Temple's bound with a proved gap for a C₈H₈ cation with one triangle in the Hubbard model

The neutral parent is C₈H₈, with the SMILES C=CC=C1C(=C)C1=C. Its eight carbons, numbered in that order, have one π orbital each, and the eight bonds are 1–2–3–4–5–6, 7–8, 4–7 and 5–7. The Hamiltonian is H = −t Σ hᵢⱼ + U Σ nᵢ↑nᵢ↓, where hᵢⱼ = Σσ (c†ᵢσ cⱼσ + h.c.) hops along a bond. Here t = 1 and U = 1, so energies are in units of t.

With seven π electrons and total spin 3/2, this finite lattice model has 1,344 multiplets, with energies E₀ ≤ E₁ ≤ …. We bound E₀ from both sides, using only products of the Hamiltonian with vectors.

Bounds are rounded outwards: lower ones (including Temple's ρ) down, and upper ones (the mean energies) up. Differences and percentages come from the printed numbers.

Temple's inequality says that a state with mean energy m and variance σ² gives E₀ ≥ m − σ²/(ρ − m), provided that m < ρ ≤ E₁. It follows from ⟨(H − E₀)(H − ρ)⟩ ≥ 0. A Ritz value for E₁ is an upper bound, so it can't serve as ρ. But the repulsion is positive, so no level Eⱼ falls as U grows, and at U = 0 all are known. The Hückel levels are −2.44423, −1.44210, −0.61803, −0.41647, 0.32392, 1.14973, 1.61803 and 1.82916. Listing their occupations from the lowest up, the free quartets begin:

level | occupations | energy
E₀ | 22111 | −8.48324
E₁ | 21211 | −7.65917
E₂ | 221101 | −7.65743
E₃ | 21121 | −7.45761
E₄ | 2211001 | −7.18913
E₅ | 22110001 | −6.97800

The free E₁ gives ρ = −7.660, but at U = 1 the best trial state has m = −7.432714, which is above it. So start from E₅ ≥ −6.979 and raise U in steps, with the start and the steps planned from the numerical low spectrum up to the final U. Eⱼ ≥ x means that at most j levels lie below x, so finding i of them in a window under x leaves at most j − i below the window, there and at all larger U. Residuals verify each value to 10⁻⁴ (0.01 s in all, without the planning).

U | known | eigenvalues found below that | conclusion
0.15 | E₅ ≥ −6.979 | −7.0086 | E₄ ≥ −7.009
0.35 | E₄ ≥ −7.009 | −7.0400 | E₃ ≥ −7.041
0.5 | E₃ ≥ −7.041 | −7.0589, −7.0635 | E₁ ≥ −7.064

So ρ = −7.064 is valid at U = 1, whereas such a chain from E₃ or E₄ is estimated to end near −7.48 or −7.24. The trial states are Lanczos vectors grown from the free ground quartet, which has Σ⟨nᵢ↑nᵢ↓⟩ = 0.1491 + 0.2304 + 0.2150 + 0.1550 + 2×0.1515 + 2×0.0506 = 1.1537, and so m ≈ −8.48324 + 1×1.1537. The tridiagonal matrix begins with −7.33, −1.97, −1.62, 0.70, 1.40 on its diagonal and 0.68, 2.09, 2.85, 3.95 beside it. Lehmann's bound is Temple's for the vector of the same Krylov space that makes it highest. Widths are shares of the 0.104 that m gains in all.

Lanczos steps | m ≥ E₀ | σ² | ρ − m | Temple | width | Lehmann | width
0 | −7.329 | 0.461 | 0.265 | −9.07 | 1674% | −9.07 | 1674%
1 | −7.414 | 0.0667 | 0.350 | −7.61 | 188% | −7.59 | 169%
2 | −7.4275 | 0.0213 | 0.3635 | −7.487 | 57% | −7.470 | 41%
3 | −7.4308 | 0.00780 | 0.3668 | −7.453 | 21% | −7.445 | 14%
4 | −7.4320 | 0.00221 | 0.3680 | −7.4381 | 5.9% | −7.4361 | 3.9%
6 | −7.43259 | 0.000329 | 0.36859 | −7.43349 | 0.87% | −7.43314 | 0.53%
8 | −7.43269 | 0.000083 | 0.36869 | −7.43292 | 0.22% | −7.43281 | 0.12%
10 | −7.432714 | 0.000015 | 0.368714 | −7.432755 | 0.039% | −7.432735 | 0.020%

Taking E₀ ≈ −7.432714, after one step the upper bound is off by 0.019 and Temple's by 0.18. The inequality allows the admixed states to sit at ρ, 0.369 above E₀, while their typical excitation energy σ²/(m − E₀) is 0.0667/0.019 ≈ 3.5. The numerical E₁ ≈ −6.542 in place of ρ would narrow Temple's last bracket by a factor of 2.42. Temple's last bound is −7.432755, and Lehmann's best gives −7.432735 ≤ E₀ ≤ −7.432714. This quartet is nondegenerate, with the next at least 0.368714 higher.